Entropy of multiple bonds with restricted valence on the square lattice

Each edge of the infinite square lattice has a bond order from 0 to 2, and the four orders at a vertex must sum to 2, 3 or 4. All such assignments have weight 1. Bound κ = lim Z^(1/N), where Z sums these weights on a rectangle of N vertices, with the outgoing edges free. The entropy per vertex is ln κ.

Bounds are rounded outwards (lower ones down, upper ones up). Gaps and percentages come from the printed numbers.

Let λₙ and μₙ be the growth factors of Z per row on an open strip and on a cylinder, with rows of n vertices. Building Z column by column instead uses a matrix S that is symmetric, because the weights are mirror symmetric. Rayleigh's principle for S, with half of a strip as trial vector, gives κ^(n−m) ≥ λₙ/λₘ for even m < n, and tr Sⁿ gives κⁿ ≤ μₙ for even n (Calkin–Wilf).

Each growth factor is the top eigenvalue of a transfer matrix T, in which a row stands for the n edges that lead to the next. Rows equivalent under spatial symmetry form one class. Entry (i, j) sums the weights of all rows of class j that can follow one of class i. Rows that are forbidden, or that nothing can follow, are left out.

With no vertices a row is one free edge, so λ₀ = 3.
Strip of 1, on 0, 1, 2: T = [6 7 6; 7 6 3; 6 3 1] has the characteristic factor x³ − 13x² − 46x + 31, so λ₁ ≈ 15.789.
Strip of 2, on 00, 01, 02, 11, 12, 22: T = [14 28 20 17 28 14; 14 27 18 14 21 8; 10 18 15 7 10 3; 17 28 14 14 16 5; 14 21 10 8 8 2; 14 16 6 5 4 1] maps (50, 43, 27, 42, 29, 22) to (4278, 3720, 2329, 3594, 2485, 1898), so 4278/50 ≤ λ₂ ≤ 3720/43. Numerically, λ₂ ≈ 86.004.
Cylinder of 2, joined both ways round, on 00, 01, 02, 11, 12, 22: T = [6 10 6 7 10 6; 5 10 5 5 8 3; 3 5 6 2 3 1; 7 10 4 6 6 3; 5 8 3 3 4 1; 6 6 2 3 2 1] maps (26, 21, 11, 22, 15, 13) to (814, 664, 351, 697, 470, 413), so 814/26 ≤ μ₂ ≤ 351/11. Numerically, μ₂ ≈ 31.547.
Strip of 3, on 000, 001, 002, 010, 011, 012, 020, 021, 022, 101, 102, 111, 112, 121, 122, 202, 212, 222: T = [31 66 50 26 68 60 15 46 50 33 46 41 68 33 66 15 26 31; 33 58 34 34 71 50 23 58 48 23 24 34 43 33 50 5 12 17; 25 34 18 30 50 31 25 48 37 9 7 17 17 19 24 1 3 6; 26 68 60 15 46 50 5 18 22 41 68 33 66 16 38 26 31 21; 34 71 50 23 58 48 9 27 26 34 43 33 50 19 33 12 17 13; 30 50 31 25 48 37 11 26 24 17 17 19 24 12 18 3 6 5; 15 46 50 5 18 22 1 4 6 33 66 16 38 4 12 31 21 9; 23 58 48 9 27 26 2 7 8 33 50 19 33 6 13 17 13 6; 25 48 37 11 26 24 3 8 10 19 24 12 18 4 8 6 5 3; 33 46 18 41 68 34 33 66 38 15 10 26 24 31 34 1 5 9; 23 24 7 34 43 17 33 50 24 5 2 12 8 17 15 0 1 3; 41 68 34 33 66 38 16 38 24 26 24 31 34 21 26 5 9 8; 34 43 17 33 50 24 19 33 18 12 8 17 15 13 13 1 3 3; 33 66 38 16 38 24 4 12 8 31 34 21 26 9 12 9 8 4; 33 50 24 19 33 18 6 13 8 17 15 13 13 6 7 3 3 2; 15 10 2 26 24 6 31 34 12 1 0 5 2 9 6 0 0 1; 26 24 6 31 34 12 21 26 10 5 2 9 6 8 6 0 1 1; 31 34 12 21 26 10 9 12 6 9 6 8 6 4 4 1 1 1] maps (57, 50, 32, 48, 47, 33, 28, 31, 24, 42, 26, 45, 30, 33, 25, 15, 20, 18) to (26646, 23452, 14835, 22381, 21952, 15401, 13304, 14448, 11201, 19855, 12051, 20840, 14155, 15294, 11562, 6995, 9289, 8538), so 11562/25 ≤ λ₃ ≤ 13304/28. Numerically, λ₃ ≈ 467.17.
Cylinder of 3, on 000, 001, 002, 011, 012, 022, 111, 112, 122, 222: T = [11 30 21 33 48 21 13 33 30 11; 10 29 19 29 44 16 11 26 23 7; 7 19 15 19 28 13 6 14 11 3; 11 29 19 29 38 13 10 23 17 5; 8 22 14 19 27 9 6 12 9 2; 7 16 13 13 18 6 3 7 4 1; 13 33 18 30 36 9 11 21 15 4; 11 26 14 23 24 7 7 13 8 2; 10 23 11 17 18 4 5 8 5 1; 11 21 9 15 12 3 4 6 3 1] maps (35, 30, 19, 28, 19, 13, 29, 21, 16, 14) to (5497, 4768, 3019, 4434, 2966, 2068, 4484, 3254, 2526, 2177), so 4484/29 ≤ μ₃ ≤ 2068/13. Numerically, μ₃ ≈ 157.42.

Each eigenvalue lies between a Rayleigh quotient and the largest ratio (Tv)ᵢ/vᵢ of a positive vector (Collatz–Wielandt), and what follows uses those enclosures unrounded, or the exact values. The table skips some odd n, takes the best m, and gives the least gap so far in ln κ over the entropy, Δ ≈ 1.69 per vertex.
n | m | κ ≥ | κ ≤ | gap/Δ | time
1 | 0 | 5.2630 | – | – | <0.01 s
2 | 0 | 5.3542 | 5.6167 | 2.8% | <0.01 s
3 | 2 | 5.4318 | – | 2.0% | <0.01 s
4 | 2 | 5.4336 | 5.4439 | 0.11% | <0.01 s
5 | 4 | 5.4350 | – | 0.097% | <0.01 s
6 | 4 | 5.43510 | 5.43584 | 0.0081% | 0.02 s
8 | 6 | 5.435135 | 5.435206 | 0.00077% | 0.2 s
10 | 8 | 5.4351363 | 5.4351441 | 8.5×10⁻⁵% | 2 s
12 | 10 | 5.43513633 | 5.43513726 | 1.0×10⁻⁵% | 20 s

Parity matters here: λ₂/λ₁ = 5.447 exceeds κ and μ₃^(1/3) = 5.399 is below κ. In ln κ, the row n = 4 lies 0.017% of Δ below the best lower bound and 0.095% above the best upper one, whereas the naive λ₄^(1/4) = 7.099 lies 16% above the upper.

Altogether 1.69288460 ≤ ln κ ≤ 1.69288478. Averaging each vertex weight independently, like Pauling, gives κ ≈ 9 × 45/81 = 5.0000, whose logarithm lies 4.9% of Δ below the lower bound.